Ground state of a quantum graph with two independent loops and two Dirichlet ends

The wires are AB, AC, AD, BD, CE, CF, DF, BO, FO of length 1. On each, the Hamiltonian is −d²/dx². At an end marked O, ψ = 0. At the vertices A to F, ψ is continuous and its outgoing slopes add up to zero. Bound the lowest level λ₁.

Bounds are rounded outwards (lower ones down, upper ones up), and the tabulated energies are rounded up. Gaps come from the printed bounds.

The total length is 9, and cutting CE would isolate a part from O, so rearrangement onto an interval with one free end gives λ₁ ≥ π²/324 ≥ 0.0304.

The torsion function w solves −w″ = 1. Its vertex values, named after the vertices, obey Σ(own − neighbour's)/ℓ = Σℓ/2, summed over a vertex's wires, of lengths ℓ:

6A − 2B − 2C − 2D = 3
−2A + 6B − 2D = 3
−2A + 6C − 2E − 2F = 3
−2A − 2B + 6D − 2F = 3
−2C + 2E = 1
−2C − 2D + 6F = 3

So (A, B, C, D, E, F) = (376, 276, 400, 347, 435, 284)/70.

wire | ℓ | w, with x from the first end | maximum | ∫w | ∫w²
AB | 1 | 188/35 − 13x/14 − x²/2 | 188/35 at A | 4.740 | 22.64
AC | 1 | 188/35 + 59x/70 − x²/2 | 5.727 at x = 59/70 | 5.626 | 31.67
AD | 1 | 188/35 + 3x/35 − x²/2 | 5.375 at x = 3/35 | 5.248 | 27.55
BD | 1 | 138/35 + 53x/35 − x²/2 | 4.957 at D | 68/15 | 20.64
CE | 1 | 40/7 + x − x²/2 | 87/14 at E | 127/21 | 36.60
CF | 1 | 40/7 − 81x/70 − x²/2 | 40/7 at C | 4.969 | 24.92
DF | 1 | 347/70 − 2x/5 − x²/2 | 4.957 at D | 4.590 | 21.14
BO | 1 | 138/35 − 241x/70 − x²/2 | 138/35 at B | 2.055 | 5.52
FO | 1 | 142/35 − 249x/70 − x²/2 | 142/35 at F | 2.112 | 5.83

For a positive function, the least value of −w″/w is a lower bound (Barta), so λ₁ ≥ 1/max w ≥ 0.1609. As a trial state, w gives λ₁ ≤ ∫w/∫w² ≈ 39.92/196.5, at most 0.2032.

A bound on λ₂ comes from the trace of the Green function. Between vertices it is the inverse R of the conductance matrix, and 35R has the lower triangle

A: 34
B: 19 24
C: 25 15 40
D: 23 18 20 31
E: 25 15 40 20 75
F: 16 11 20 17 20 24

Setting ψ = 0 at all vertices lowers no level, and reduces Σ1/λₙ by T = Σℓ(Rᵤᵤ + Rᵤᵥ + Rᵥᵥ)/3 = (77 + 99 + 88 + 73 + 155 + 84 + 72 + 24 + 24)/105 = 232/35. It leaves the lowest levels π² and π². So 1/λ₁ ≤ T + 1/π², or λ₁ ≥ 0.1485, and 1/λ₂ ≤ T + 2/π² − 1/0.2032, or λ₂ ≥ 0.523.

With more digits, the energy of w is 39.921/196.51 ≈ 0.20315, and its variance is 9/196.51 − 0.20315² ≈ 0.00453. Temple's bound is 0.20315 − 0.00453/(0.523 − 0.20315), so λ₁ ≥ 0.1889, above Barta's 0.1609. Each further step solves −v″ = w and replaces w by v. The table gives its energy and variance, and Temple's bound both with λ₂ ≥ 0.523 and with λ₂ ≥ 1.07, which an exact count of levels proves.

step | upper | variance | lower, with 0.523 | with 1.07 | smaller gap/upper | time so far
1 | 0.20316 | 0.00453 | 0.1889 | 0.1979 | 2.6% | <1 ms
2 | 0.2020708 | 2.21×10⁻⁵ | 0.202001 | 0.202045 | 0.013% | 1 ms
3 | 0.20205054 | 6.1×10⁻⁷ | 0.20204863 | 0.20204983 | 0.00035% | 2 ms
4 | 0.2020498781 | 2.1×10⁻⁸ | 0.202049812 | 0.202049853 | 1.2×10⁻⁵% | 3 ms